Seven quantum particles joined as a network of 9 bonds: bounds from springs

Seven distinguishable particles of mass 1 move in the three-dimensional continuum at zero total momentum. They are bonded along 12, 16, 23, 25, 34, 35, 47, 56, 57, and H = Σpᵢ²/2mᵢ + Σ_bonds v(r), with ħ = 1. Bound the ground-state energy E for v = −1/√r and v = r⁴.

Bounds are rounded outwards (lower ones down, upper ones up), and the constants in their formulas in the safe direction. Percentages come from the printed numbers.

If the kinetic energy is at least Σap², with each p conjugate to its bond, then E is at least the sum of the lowest levels e(a) of ap² + v. The naive split divides each particle's 1/2m equally among its bonds. Any springs kr²/2 on the bonds give a split that wastes nothing: if their ground state has ⟨r²⟩ = (3/2)D on a bond, then a = kD²/2 and p = Σₗ⟨rₗ·r⟩pₗ/⟨r²⟩ (optimized Hall–Post). In the tables D, a and e are rounded down in turn, and sums count each bond of a row. For k = 1 the normal modes' z = ω² solve (z − 2)(z² − 8z + 14)(z³ − 8z² + 18z − 10) = 0, and are 0.830, 2, 2.59, 2.69, 4.48, 5.41, so Σω = ΣD ≈ 10.02.
bonds | naive a | D | a
12, 34 | 1/4 + 1/6 = 5/12 | 1.15860 | 0.67117
16, 47 | 1/4 + 1/4 = 1/2 | 1.19307 | 0.71170
23 | 1/6 + 1/6 = 1/3 | 1.05614 | 0.55771
25, 35 | 1/6 + 1/8 = 7/24 | 0.99620 | 0.49620
56, 57 | 1/8 + 1/4 = 3/8 | 1.13241 | 0.64117

For v = −1/√r, scaling gives e(a) ≥ −0.438042/a^(1/3). The best springs obey k ∝ 1/D^(5/4), solved by iteration (0.06 s) and rounded.
bond | naive e | e at k = 1 | tuned k | D | a | e
12 (×2) | −0.5865 | −0.5004 | 0.72 | 1.3454 | 0.6516 | −0.5053
16 (×2) | −0.5519 | −0.4907 | 0.67 | 1.4290 | 0.6840 | −0.4972
23 | −0.6318 | −0.5322 | 0.92 | 1.1048 | 0.5614 | −0.5310
25 (×2) | −0.6606 | −0.5534 | 1 | 1.0369 | 0.5375 | −0.5388
56 (×2) | −0.6075 | −0.5080 | 0.75 | 1.3005 | 0.6342 | −0.5099
Summing over bonds gives E ≥ −5.4448 (naive), −4.6372 (k = 1) and −4.6334 (tuned k). Parabolas α + 0.0363 kr²/2 that touch v lie above it, so envelope theory gives Σα + (3/2)Σω ≤ −6.3550 + 13.3404 × √0.0363, and E ≤ −3.8133. A Gaussian with variances sD has ⟨H⟩ ≤ 3.3351/s − 7.3244/s^(1/4), so E ≤ −4.4981 at s = 2.22. Write it as exp(−ρ²/4s). Any function of this hyperradius ρ sees at most −0.74114∇² − 14.819/√ρ in 18 dimensions, the operator that reproduces those terms, so E ≤ −4.5225.
Thus −4.6334 ≤ E ≤ −4.5225. Relative to the best upper bound, the three splits fall short by 20%, 2.5% and 2.5%, and the envelope misses by 16%. Tuning the springs closes 3% of the gap left at k = 1.

For v = r⁴, scaling gives e(a) ≥ 3.79967 a^(2/3). The best springs obey k ∝ D, solved by iteration (0.07 s) and rounded.
bond | naive e | e at k = 1 | tuned k | D | a | e
12 (×2) | 2.119 | 2.91273 | 0.98 | 1.17666 | 0.67841 | 2.93364
16 (×2) | 2.393 | 3.02884 | 1 | 1.20061 | 0.72073 | 3.05441
23 | 1.826 | 2.57445 | 0.92 | 1.10464 | 0.56130 | 2.58548
25 (×2) | 1.671 | 2.38149 | 0.87 | 1.04893 | 0.47861 | 2.32487
56 (×2) | 1.975 | 2.82527 | 0.96 | 1.15762 | 0.64324 | 2.83135
Summing over bonds gives E ≥ 18.142 (naive), 24.87111 (k = 1) and 24.87402 (tuned k). Parabolas α + 3.73 kr²/2 that touch v lie below it, so envelope theory gives Σα + (3/2)Σω ≥ −7.065 + 14.657 × √3.73, and E ≥ 21.242. A Gaussian with variances sD has ⟨H⟩ ≤ 3.6644/s + 176.30 s², so E ≤ 25.188 at s = 0.218. Functions of its hyperradius see at most −0.81432∇² + 0.48973 ρ⁴ in 18 dimensions, so E ≤ 25.105.
Thus 24.87402 ≤ E ≤ 25.105. Relative to the best upper bound, the three splits fall short by 28%, 0.93% and 0.92%, and the envelope misses by 15%. Tuning the springs closes 1% of the gap left at k = 1.